Relaxation rate of a facilitated spin chain with a softened constraint

In equilibrium the sites of an infinite chain independently hold 0 or 1, with probabilities 1/5 and 4/5. Site i is redrawn at rate 1 if at least one of the sets {i − 2, i + 2}, {i − 1, i + 1} and {i + 1, i + 2} holds only 1's, and at rate 1/10 otherwise. Bound the generator's gap Δ.

All bounds are rounded outwards (lower ones down, upper ones up). The percentage width comes from the printed bounds, as does the percentage after “at least”, which is rounded down.

Minus the generator is H = Σhᵢ, where hᵢ = g(1 − average over site i), and the rate g depends on the context, which is written with a dot for that site. Comparison with independent sites gives Δ ≥ 1/10.

On 2 free sites (in parentheses) between fixed ones, the slowest blocks of H are
00(00,01,10,11)00 (and 3 more with this spectrum): [[8,−4,−4,0], [−1,5,0,−4], [−1,0,5,−4], [0,−1,−1,2]]/50, eigenvalues 0, 1/10 (×2), 1/5
00(00,01,10,11)10 (and 1 more with this spectrum): [[8,−4,−4,0], [−1,41,0,−40], [−1,0,41,−40], [0,−10,−10,20]]/50, characteristic polynomial x(50x − 41)(50x² − 69x + 10), eigenvalues 0, 0.165, 41/50, 1.22
00(00,01,10,11)11 (and 5 more with this spectrum): [[44,−40,−4,0], [−10,50,0,−40], [−1,0,41,−40], [0,−10,−10,20]]/50, characteristic polynomial x(x − 1)(50x² − 105x + 46), eigenvalues 0, (21 − √73)/20, 1, (21 + √73)/20
01(00,01,10,11)00 (and 1 more with this spectrum): [[8,−4,−4,0], [−1,41,0,−40], [−1,0,5,−4], [0,−10,−1,11]]/50, characteristic polynomial x(10x − 1)(500x² − 600x + 91), eigenvalues 0, 1/10, (30 − √445)/50, (30 + √445)/50

On 3 free sites, the slowest blocks of H are
00(000,001,010,011,100,101,110,111)00: [[12,−4,−4,0,−4,0,0,0], [−1,9,0,−4,0,−4,0,0], [−1,0,9,−4,0,0,−4,0], [0,−1,−1,42,0,0,0,−40], [−1,0,0,0,9,−4,−4,0], [0,−1,0,0,−1,42,0,−40], [0,0,−1,0,−1,0,6,−4], [0,0,0,−10,0,−10,−1,21]]/50, characteristic polynomial x(10x − 1)(5x − 1)(1250x² − 1275x + 187)(12500x³ − 21000x² + 7405x − 687), eigenvalues 0, 1/10, 0.153, 0.178, 1/5, …
01(000,001,010,011,100,101,110,111)00: [[12,−4,−4,0,−4,0,0,0], [−1,9,0,−4,0,−4,0,0], [−1,0,45,−4,0,0,−40,0], [0,−1,−1,42,0,0,0,−40], [−1,0,0,0,9,−4,−4,0], [0,−1,0,0,−1,42,0,−40], [0,0,−10,0,−1,0,15,−4], [0,0,0,−10,0,−10,−1,21]]/50, eigenvalues 0, 1/10, 0.158, 0.190, 0.273, …

A short certificate, checked exactly, is M = 0.47{h₁,h₂} + 0.53{h₂,h₃} + {h₁,h₃} + ΣᵢΣ_P aᵢ(P) g(P) Pᵢ ≥ 0, where h = Σg(P) P, with one projector P for each context:
context | g | a₁, a₂, a₃ | g − Σa
00·00 | 1/10 | 0, −0.07, −0.03 | 0.2
00·01 | 1/10 | 0, −0.1, 0 | 0.2
00·10, 01·01 | 1/10 | −0.1, 0, 0 | 0.2
00·11 | 1 | 0.5, 0.2, 0.1 | 0.2
01·00 | 1/10 | −0.06, −0.05, 0.01 | 0.2
01·10 | 1 | 0.2, 0.4, 0.2 | 0.2
01·11 | 1 | 0.35, 0.3, 0.15 | 0.2
10·00 | 1/10 | −0.1, −0.01, 0.01 | 0.2
10·01 | 1 | 0.4, 0.02, 0.38 | 0.2
10·10 | 1/10 | −0.11, 0.05, −0.04 | 0.2
10·11 | 1 | 0.7, 0.04, 0.06 | 0.2
11·00 | 1/10 | −0.05, −0.05, 0 | 0.2
11·01 | 1 | 0.1, 0.05, 0.65 | 0.2
11·10 | 1 | 0.1, 0.35, 0.35 | 0.2
11·11 | 1 | 0.1, 0.1, 0.6 | 0.2
The anticommutators have total weight 1 at each distance up to 2, as in H², and farther terms commute and have products ≥ 0. So the translates of M add up to at most H² − 0.2H, and Δ ≥ 0.2.

Upper bounds. A test function Σₓe^(ikx)uₓ gives Δ ≤ f/S, its Dirichlet form over its variance, per site. Below, [w] is 1 where the string w occurs and 0 elsewhere. For u = [0000] at k = 0, f sums probability × rate × |change|² over one direction of each move that contributes: 000(1→0)000 4/78125 × 1/50 × 16; 000(1→0)001 16/78125 × 1/50 × 9; 000(1→0)01 16/15625 × 1/50 × 4; 000(1→0)10 16/15625 × 1/50 × 1; 000(1→0)11 64/15625 × 1/5 × 1; 100(1→0)000 16/78125 × 1/50 × 9; 100(1→0)001 64/78125 × 1/50 × 4; 100(1→0)01 64/15625 × 1/50 × 1; 10(1→0)000 16/15625 × 1/50 × 4; 10(1→0)001 64/15625 × 1/50 × 1; 1(1→0)000 16/3125 × 1/50 × 1. S is the Fourier sum of the covariances at all distances, and both come from unrounded values. The best few distinct bounds from each length of string, with k the best multiple of π/2 or π/3 for each u:
u | mean | covariance at distance 0, 1, … | k | S | f | Δ ≤
[0] | 1/5 | 4/25 | 0 | 4/25 | 0.145 | 0.907
[01] | 4/25 | 84/625, −16/625 | π | 116/625 | 0.191 | 1.03
[10] | 4/25 | 84/625, −16/625 | π | 116/625 | 13746/78125 | 237/250
[000] | 1/125 | 124/15625, 24/15625, 4/15625 | 0 | 36/3125 | 154/15625 | 77/90
[101] | 16/125 | 0.112, −256/15625, 64/15625 | π | 0.153 | 0.153 | 1
[0000] | 1/625 | 0.00160, 0.000317, 24/390625, 4/390625 | 0 | 928/390625 | 2784/1953125 | 3/5
[00000] | 1/3125 | 0.000320, 0.0000639, 0.0000127, 2.46×10⁻⁶, … | 0 | 0.0004788 | 0.0003235 | 0.676
[000000] | 1/15625 | 0.0000640, 0.0000128, 2.56×10⁻⁶, 5.08×10⁻⁷, … | 0 | 0.0000959 | 0.0000724 | 0.755
Optimizing u on 2, 3, 7, 9 sites (2, 4, 64, 256 parameters, 0.7 s) gives Δ ≤ 0.867, 0.721, 0.483, 0.481 at k = 0.

Lower bounds. Let εₘ be the least nonzero level of m consecutive terms with the worst fixed boundary. Terms more than 2 apart commute, so their products are ≥ 0, and ‖h‖ ≤ 1. Squaring the block and adding its translates, as Knabe did, then gives Δ ≥ (mεₘ − 2²)/(m − 2), which no length below makes positive. More flexibly, a semidefinite program makes Σᵢⱼhᵢhⱼ/(m − |i − j|) − γΣhᵢ/m + Y⊗1 − 1⊗Y ≥ 0 on the block, where Y acts on the excited states of m − 1 terms, within each class of strings that they connect. Over all translates Y cancels and only distant products are missing, so H² ≥ γH and Δ ≥ γ.
m | largest matrix | εₘ ≥ | that boundary | unknowns in Y | γ | seconds
3 | 8 | 1/10 | 00…00 | 96 | 0.214 | 0.09
4 | 16 | 1/10 | 00…00 | 448 | 0.359 | 0.2
5 | 32 | 1/10 | 00…00 | 1920 | 0.427 | 3
6 | 64 | 1/10 | 00…00 | 7936 | 0.467 | 85
7 | 128 | 0.099999 | 00…00 | – | not run | 0.1
8 | 256 | 0.099999 | 00…00 | – | not run | 0.6

What mattered at m = 5. Each version of that inequality is limited by a worst block state (uncertified), whose products at distance 0, 1, … add up to about the best γ, in units of its energy. With Y = 0 it has ≈0, ≈0, ≈0, ≈0, 100% of its energy on successive terms (averaged over degenerate states), whereas Y forces equal shares.
version | % of its energy in the leading contexts | products by distance | γ
Y = 0 | 11·00: 64, 01·00: 16, 10·00: 16, 00·00: 4 | 0.1000, ≈0, ≈0, ≈0, ≈0 | 0.0999
no products beyond distance 2 | 01·01: 29, 10·10: 28, 00·01: 8, 10·00: 8, the rest: 27 | 0.149, 0.038, 0.037 | 0.223
full | 00·00: 14, 00·11: 14, 10·00: 12, 00·01: 11, the rest: 49 | 0.368, −0.047, −0.044, 0.103, 0.046 | 0.427

So 0.467 ≤ Δ ≤ 0.481, a width of 2.9% of the upper bound. The level ε₈ ≤ 0.100001, with ≈0, ≈0, ≈0, ≈0, ≈0, ≈0, ≈0, 100% of its energy on successive terms (averaged over its degenerate states), lies at least 78% below Δ: the ends put it inside the bulk gap.